A one-dimensional cluster A₃B₂ with contact forces

The real line holds three bosons A of mass 1 and two bosons B of mass 2. H = Σpᵢ²/2mᵢ + Σgᵢⱼδ(xᵢ − xⱼ) over ten pairs (ħ = 1), where g(AA) = −3, g(AB) = −2 and g(BB) = −4. Is A₃B₂ stable, and where is the bottom E of its spectrum?

Decimal bounds, including those on the margin of stability, are rounded outwards (lower ones down, upper ones up). Percentages come from the printed bounds.

A pair of reduced mass μ has the cusp exp(−κ|x|), with κ = −μg: κ(AA) = 3 × 1/2 = 3/2, κ(AB) = 2 × 2/3 = 4/3 and κ(BB) = 4 × 1 = 4. So A₂ is bound at −½ × 3/2 × 3 = −9/4, AB is bound at −½ × 4/3 × 2 = −4/3 and B₂ is bound at −½ × 4 × 4 = −8.

Hall–Post: the internal kinetic energy is the sum of the pairs' relative ones with weights (mᵢ + mⱼ)/7, and each weight divides that pair's energy. That gives E ≥ −3 × (9/4)/(2/7) − 6 × (4/3)/(3/7) − 8/(4/7) = −1351/24 ≥ −56.2917.

Barta: E is at least the least Hψ/ψ of any positive ψ. The product ψ of the ten cusps cancels every δ, and decays in each gap at the rate a = Σκ of the pairs spanning it. With vᵢ = −∂ᵢ ln ψ/mᵢ, the six orderings up to reflection have
ordering | a | v | Hψ/ψ = −Σ½mv² | probability
AAABB | 17/3, 25/3, 8, 8 | −17/3, −8/3, 1/3, 0, 4 | −289/18 − 32/9 − 1/18 − 16 = −107/3 | 0.2571
AABAB | 17/3, 25/3, 11, 8 | −17/3, −8/3, −4/3, 3, 4 | −289/18 − 32/9 − 16/9 − 9/2 − 16 = −377/9 | 0.1870
AABBA | 17/3, 25/3, 11, 17/3 | −17/3, −8/3, −4/3, 8/3, 17/3 | −289/18 − 32/9 − 16/9 − 64/9 − 289/18 = −401/9 | 0.2640
ABAAB | 17/3, 11, 11, 8 | −17/3, −8/3, 0, 3, 4 | −289/18 − 64/9 − 9/2 − 16 = −131/3 | 0.1417
ABABA | 17/3, 11, 11, 17/3 | −17/3, −8/3, 0, 8/3, 17/3 | −289/18 − 64/9 − 64/9 − 289/18 = −139/3 | 0.1000
BAAAB | 8, 11, 11, 8 | −4, −3, 0, 3, 4 | −16 − 9/2 − 9/2 − 16 = −41 | 0.0502
The least value, in ABABA, proves E ≥ −139/3 ≥ −46.3334. The probabilities go as 1/Πa, halved for ABABA and BAAAB with no separate mirror image, and averaging with their unrounded values gives E ≤ −41.6446.

The v need not be a gradient. Squaring ∂ᵢ + mᵢvᵢ proves E ≥ −max Σ½mv² whenever the separation speeds of two neighbours, before and after their exchange, add up to at least −2g: 6 for AA, 4 for AB and 8 for BB. The optimum rounds to this, with v reversed and negated in mirror images.
ordering | v | Σ½mv²
AAABB | −6.08, −3.08, −0.08, 0.31, 4.31 | 41.9018
AABAB | −5.78, −2.78, −1.08, 2.53, 4.1 | 41.74525
AABBA | −5.62, −2.62, −1.24, 2.76, 5.19 | 41.84765
ABAAB | −5.5, −2.55, −0.25, 2.75, 4.06 | 41.9236
ABABA | −5.31, −2.62, 0, 2.62, 5.31 | 41.9249
BAAAB | −4.05, −3, 0, 3, 4.05 | 41.805
In AABBA, for instance, AA has 2 × 3 = 6, AB has 1.38 + 2.62 = 4 with ABABA, BB has 2 × 4 = 8 and BA has 2.43 + 1.57 = 4 with AABAB. Hence E ≥ −41.9249.

For an upper bound, let the rate in a gap depend freely on the two groups that it separates: a = 5.6 for A–A₂B₂, 8.2 for B–A₃B, 8.5 for A₂–AB₂, 10.9 for AB–A₂B and 8.7 for B₂–A₃.
ordering | probability | v | Σ½mv² | contacts Σga
AAABB | 0.2349 | −5.6, −2.9, −0.2, 0.25, 4.1 | 36.78 | −16.8 − 25.5 − 17.4 − 32.8 = −92.5
AABAB | 0.1875 | −5.6, −2.9, −1.2, 2.7, 4.1 | 41.78 | −16.8 − 17 − 21.8 − 16.4 = −72
AABBA | 0.2745 | −5.6, −2.9, −1.2, 2.65, 5.6 | 44.03 | −16.8 − 17 − 43.6 − 11.2 = −88.6
ABAAB | 0.1462 | −5.6, −2.65, 0, 2.7, 4.1 | 43.16 | −11.2 − 21.8 − 32.7 − 16.4 = −82.1
ABABA | 0.1070 | −5.6, −2.65, 0, 2.65, 5.6 | 45.41 | −11.2 − 21.8 − 21.8 − 11.2 = −66
BAAAB | 0.0499 | −4.1, −2.7, 0, 2.7, 4.1 | 40.91 | −16.4 − 32.7 − 32.7 − 16.4 = −98.2
The unrounded entries give E ≤ −41.7460, and sums of 3, 8 and 24 such functions, with identical particles told apart and then symmetrized, give −41.7741, −41.7920 and −41.8016 (6.0 s).

Against E ≤ −41.8016, relative gaps are 35% for Hall–Post, 11% for Barta and 0.14% for the unrounded v, whose bound is −41.8583 (90 ms). Uncertified, the optimum's multipliers (and the trial state) give probability 0.290 (0.284) to AABBA, 0.214 (0.225) to AAABB and 0.184 (0.184) to AABAB, the trial state's three likeliest orderings, while ⟨δ⟩ is 2.89 (2.88) for AA, 3.16 (3.16) for AB and 4.95 (4.95) for BB.

The same bound on the fragments gives thresholds of at least −23.3821 for A + A₂B₂, at least −17.9399 for B + A₃B, −17 for B₂ + A₃, at least −15.0633 for A₂ + AB₂ and at least −7.8986 for AB + A₂B. So A₃B₂ is stable, by at least 18.4195, or about 44% of |E|.